Closed-walk bounds for the Γ-matrix Kitaev model on the square-kagome lattice with the diameters of its octagons, K = (3, 1, 2, 1)

Eight-level systems, each with seven anticommuting Hermitian matrices Γ that square to 1, sit on the infinite square-kagome lattice with the diameters of its octagons. Its 2D cell has six sites (A1, A2, B1 to B4), and B3(0,1) is B3 shifted by (0,1) cells. Each cell's 16 bonds form four symmetry classes:
class 1, K₁ = 3: A1–B1, A1–B2, A1–B3(0,1), A1–B4(0,1), A2–B1, A2–B2(−1,0), A2–B3, A2–B4(−1,0) (making a connected net)
class 2, K₂ = 1: B1–B2, B1–B3, B2–B4, B3–B4 (making squares)
class 3, K₃ = 2: A1–A1(1,0), A2–A2(0,1) (diameters, making chains)
class 4, K₄ = 1: B1–B4(−1,1), B2–B3(1,1) (diameters, making dimers)
A site uses a different Γ for each of its bonds in H = Σ K ΓᵢΓⱼ. Bound the ground-state energy per site, e, without assuming a flux sector.

Bounds are rounded outwards (lower ones down, upper ones up). Gaps come from the printed bounds.

Kitaev's mapping turns H into free Majorana fermions with conserved bond signs uᵢⱼ = −uⱼᵢ = ±1. For the best signs, e = −⟨|ε|⟩/2, averaged over the eigenvalues ε of Mᵢⱼ = iKuᵢⱼ. Row sums show |ε| ≤ 16. The moments μₙ = ⟨εⁿ⟩ count closed walks, and odd loops cancel against their reverses. Let w₁, w₂ be the mean product of iu around these loops, from −1 (π flux) to 1:
w₁: A1–A1(1,0)–B1(1,0)–B4(0,1), four squares a cell
w₂: B1–B2–B4–B3, one square a cell
With ΣK² = 44 at A1 and 21 at B1,
  μ₂ = 86/3
  μ₄ = 1650 + 96w₁ + (4/3)w₂
  μ₆ = 336794/3 + 15408w₁ + 160w₂ + 10512v
where −1 ≤ v ≤ 1 averages the 46 further loops a cell that 6 steps can trace.

Cauchy–Schwarz gives e ≥ −√μ₂/2 ≥ −2.6771. An even polynomial that touches t = |ε| from above at 4 and 9 uses more:
  265680 + 26365t² − 230t⁴ + t⁶ − 158184t = (t − 4)²(t − 9)²(205 + 26t + t²) ≥ 0.
Averaging gives 158184⟨|ε|⟩ ≤ 2262724/3 − 6672w₁ − (440/3)w₂ + 10512v, which is at most 771572, at w₁ = −1, w₂ = −1 and v = 1. So e ≥ −192893/79092 > −2.4389.

For a trial sector, take u = 1 along each bond as listed, but −1 on A2–B4(−1,0), B1–B2 and B2–B3(1,1), repeated in every cell. Then w₁ = −1 and w₂ = −1, and this sector has μ₄ = 4658/3 and μ₆ = 289658/3. Hölder's inequality gives e ≤ −√(μ₂³/μ₄)/2 ≤ −1.9475, and polynomials under |ε| of degree 8 and 60 give −2.1525 and −2.3016. An uncertified band sum is −2.3026.

Any even polynomial above |ε| on [0, 16] bounds e from below once every loop is given its worst flux. A linear program picks one of each degree, and Sturm's theorem checks it. The last two columns describe the uncertified optimum, and like the gap they use the loop relations.
degree | loop types | e ≥ | with loop relations | relative gap to −2.3016 | touches at t | w₁, w₂
2 | 0 | −2.6771 | −2.6771 | 16% | 5.4 | –
4 | 2 | −2.5989 | −2.5989 | 13% | 5.0, 16.0 | −1, −1
6 | 11 | −2.4322 | −2.4028 | 4.4% | 3.3, 8.4 | −0.73, −1
8 | 60 | −2.4256 | −2.3877 | 3.7% | 3.1, 8.2, 16.0 | −0.65, −1
10 | 501 | −2.4155 | −2.3399 | 1.7% | 2.6, 7.1, 9.7 | 0.01, −0.58
The 11102 loop relations at degree 10 are among the linear inequalities that follow when two loops' signs fix that of a third.

The best lower bound is the table's entry for degree 10 with loop relations, from a separate polynomial that isn't printed. So −2.3399 ≤ e ≤ −2.3016. The 0.0383 between the bounds is too wide for this energy argument to fix the sign of w₁ or w₂.